Spectral gap of a quantum graph with 13 vertices and 17 wires

The wires are AB, AE, CD, DK, FJ, HJ of length 1; BC, BJ, CF, DE, EH, GI of length 2; AI, EG, FL, GH, IM of length 4. The Hamiltonian is −d²/dx², with ψ continuous and outgoing slopes that add up to zero at each vertex, so λ₁ = 0. Bound the gap λ₂. Does an extra wire raise it or lower it?

Bounds are rounded outwards (lower ones down, upper ones up). Percentages and ratios come from the printed bounds.

Cutting DK, FL or IM disconnects the graph, so rearrangement compares it only with an interval of the same length 38 (Nicaise): λ₂ ≥ π²/1444 ≥ 0.00683.

From above, take ψ linear on each wire, with A = −1, B = −2, C = −3, D = −3, E = −1, F = −4, G = 3, H = −2, I = 6, J = −3, K = −3, L = −8, M = 11.

wire | ℓ | ∫ψ′² | ∫ψ | ∫ψ²
AB | 1 | 1 | −3/2 | 7/3
AE | 1 | 0 | −1 | 1
AI | 4 | 49/4 | 10 | 124/3
BC | 2 | 1/2 | −5 | 38/3
BJ | 2 | 1/2 | −5 | 38/3
CD | 1 | 0 | −3 | 9
CF | 2 | 1/2 | −7 | 74/3
DE | 2 | 2 | −4 | 26/3
DK | 1 | 0 | −3 | 9
EG | 4 | 4 | 4 | 28/3
EH | 2 | 1/2 | −3 | 14/3
FJ | 1 | 1 | −7/2 | 37/3
FL | 4 | 4 | −24 | 448/3
GH | 4 | 25/4 | 2 | 28/3
GI | 2 | 9/2 | 9 | 42
HJ | 1 | 1 | −5/2 | 19/3
IM | 4 | 25/4 | 34 | 892/3
all | 38 | 177/4 | −7/2 | 652

With its mean removed, λ₂ ≤ (177/4)/(652 − (−7/2)²/38) = 6726/99055 ≤ 0.06791.

On all such functions, ∫ψ′² − 0.066∫ψ² has the diagonal (2.118, 1.89, 1.89, 2.412, 2.052, 1.596, 0.78, 1.596, 0.78, 2.412, 0.978, 0.162, 0.162) and the off-diagonals −1.011 for ℓ = 1, −0.522 for ℓ = 2 and −0.294 for ℓ = 4. Of its pivots 2.12, 1.41, 1.70, 1.81, 1.17, 1.36, 0.705, 1.10, 0.037, −14.2, 0.626, 0.114, 0.0017, one is negative, so these functions' gap exceeds 0.066. The rest of a general ψ vanishes at the vertices, adds its energy without a cross term, and costs at least π²/16. By Cauchy–Schwarz, 1/λ₂ ≤ 1/0.066 + 16/π², so λ₂ ≥ 0.05962. Dividing the wires into equal elements, the same two arguments give:

length | nodes | lower | upper | width/upper | time
1 | 34 | 0.06185 | 0.06225 | 0.64% | 3 ms
1/2 | 72 | 0.061909 | 0.062007 | 0.16% | 7 ms
1/4 | 148 | 0.061922 | 0.061947 | 0.040% | 20 ms
1/8 | 300 | 0.0619256 | 0.0619318 | 0.010% | 90 ms

On a wire of length ℓ, a solution of energy k² is fixed by its end values, which allows an exact count. The number of levels below k² is Σ⌊kℓ/π⌋ plus the number of negative Gaussian pivots of the vertex matrix with diagonal Σ cot kℓ and off-diagonals −1/sin kℓ.

Here every kℓ is below π, so only the pivots count.

k | pivots, A to M | count
0.24885 | 8.52, 5.68, 6.84, 7.30, 4.73, 5.48, 2.83, 4.43, 0.152, −54.9, 2.53, 0.454, 1.0×10⁻⁵ | 1
0.24886 | 8.52, 5.68, 6.84, 7.30, 4.73, 5.48, 2.83, 4.43, 0.151, −55.0, 2.53, 0.454, −0.00012 | 2

The count alone gives 0.0619263 ≤ λ₂ ≤ 0.0619313, and its lower bound is 9.1 times the first one.

An extra wire adds both a connection and some length. The same count is repeated for four of the 78 pairs of vertices, starting where the trial ψ differs most.

added | ℓ | trial ψ at its vertices | new λ₂ ≥ | new λ₂ ≤ | change of midpoint
LM | 1 | −8, 11 | 0.10052 | 0.10053 | +62%
LM | 3 | −8, 11 | 0.076905 | 0.076907 | +24%
LM | 8 | −8, 11 | 0.044450 | 0.044451 | −28%
EI | 1 | −1, 6 | 0.081794 | 0.081796 | +32%
EI | 3 | −1, 6 | 0.072413 | 0.072415 | +17%
EI | 8 | −1, 6 | 0.060923 | 0.060924 | −1.6%
AC | 1 | −1, −3 | 0.065398 | 0.065399 | +5.6%
AC | 3 | −1, −3 | 0.063025 | 0.063026 | +1.8%
AC | 8 | −1, −3 | 0.059318 | 0.059319 | −4.2%
FJ | 1 | −4, −3 | 0.062317 | 0.062318 | +0.63%
FJ | 3 | −4, −3 | 0.059364 | 0.059365 | −4.1%
FJ | 8 | −4, −3 | 0.052306 | 0.052307 | −16%

Among these, the largest rise is 62%, for LM of length 1, and the largest fall is 28%, for LM of length 8.